Lowest level of a hexomino with repulsive and attractive walls

· A B
C D ·
E F ·

In the union of these 6 unit squares, a particle has the energy ∫|∇ψ|² + ∮αψ², so that ∂ψ/∂n + αψ = 0 on the boundary. Here α = −2 along the right of B; and α = 3 on every other wall. Bound the lowest eigenvalue λ, in the continuum, and decide its sign. Where is the coarse lower bound's slack?

Bounds are rounded outwards (lower ones down, upper ones up). Gaps come from the printed numbers.

A constant ψ gives λ ≤ (3×11 − 2×1)/6 = 31/6. Along a straight run of squares, the energy per unit probability is at least the lowest level of an interval with the same length and end coefficients.

direction | runs | length | α at the ends | level ≥
along x | AB | 2 | −2, 3 | −3.9990
along x | CD, EF | 2 | 3, 3 | 1.4219
along y | ADF | 3 | 3, 3 | 0.7411
along y | B | 1 | 3, 3 | 3.9064
along y | CE | 2 | 3, 3 | 1.4219

No square's two runs are cheaper than A's, so slicing gives λ ≥ −3.2579.

From above, try a piecewise bilinear ψ with these corner values:

 ·  0  3 20
 0  2  3 20
 1  4  1  ·
 1  1  1  ·

Summed over A to F, ∫|∇ψ|² = (34 + 1734 + 52 + 22 + 36 + 36)/6 = 319 and ∫ψ² = (160 + 5628 + 136 + 232 + 126 + 126)/36 = 178. The integral of ψ² is 400 where α = −2 and 327 where α = 3. So λ ≤ 250/89 ≤ 2.809.

Hersch's method gives each shared edge its own number p, and adds p∫ψ² over that edge to the energy on one side and −p∫ψ² on the other, which changes nothing in total. Each square then separates into intervals with these Robin coefficients at their ends (α at walls), and λ is at least the lowest square's level. The table gives each interval's two coefficients and its ground state, with rounded constants and coordinates measured within the square, and adds up the exact levels, each rounded down.

square | x ends: ground state | y ends: ground state | level ≥
A | (3, −1.86): sinh(1.84x + 0.71) | (1.81, 3): sin(1.81(1−y) + 0.54) | −3.3764 + 3.2840 = −0.0924
B | (1.86, −2): cosh(2.00x + 1.6) | (3, 3): sin(1.98y + 0.58) | −4.0108 + 3.9064 = −0.1044
C | (3, −1.77): sinh(1.74x + 0.66) | (1.36, 3): sin(1.72(1−y) + 0.52) | −3.0324 + 2.9567 = −0.0757
D | (1.77, 3): sin(1.80(1−x) + 0.54) | (1.28, −1.81): cosh(1.83y + 0.87) | 3.2574 − 3.3364 = −0.0790
E | (3, 0.07): sin(1.24x + 0.39) | (3, −1.36): sinh(1.28y + 0.45) | 1.5287 − 1.6320 = −0.1033
F | (−0.07, 3): sin(1.15(1−x) + 0.36) | (3, −1.28): sinh(1.18y + 0.42) | 1.3112 − 1.3889 = −0.0777

Hence λ ≥ −0.1044, set by B. Subdividing tightens this. Each row below uses the optimal p on its grid for the lower bound, and Rayleigh–Ritz with piecewise biquadratic functions for the upper one. The best trial state's kinetic energy is 5.42. Graded parts grow as 1:3:5:… from both ends.

parts per side | numbers p | functions | lower | upper | gap/kinetic energy | time
1 | 6 | 37 | −0.1040 | −0.0271 | 1.4% | 5 ms
2 equal | 36 | 121 | −0.0989 | −0.0868 | 0.22% | 8 ms
4 graded | 168 | 433 | −0.0959 | −0.0932 | 0.050% | 20 ms
8 graded | 720 | 1633 | −0.09498 | −0.09451 | 0.0087% | 0.2 s
16 graded | 2976 | 6337 | −0.094723 | −0.094622 | 0.0019% | 0.2 s

The attraction pulls λ below zero, which row 1 above is the first to prove.

With undivided squares, the best p makes all 6 levels equal, and their Lagrange multipliers act as probabilities. On the best trial state the 6 inequalities have a total slack of −0.094622 − (−0.1040) ≈ 0.0094. The shares, uncertified, are:

square | multiplier | trial probability | slack
B | 97.6% | 97.9% | 4.3%
A | 2.0% | 1.9% | 28.9%
D | 0.3% | 0.2% | 64.3%
C | 0.1% | <0.1% | 2.1%
the other two together | <0.1% | <0.1% | 0.4%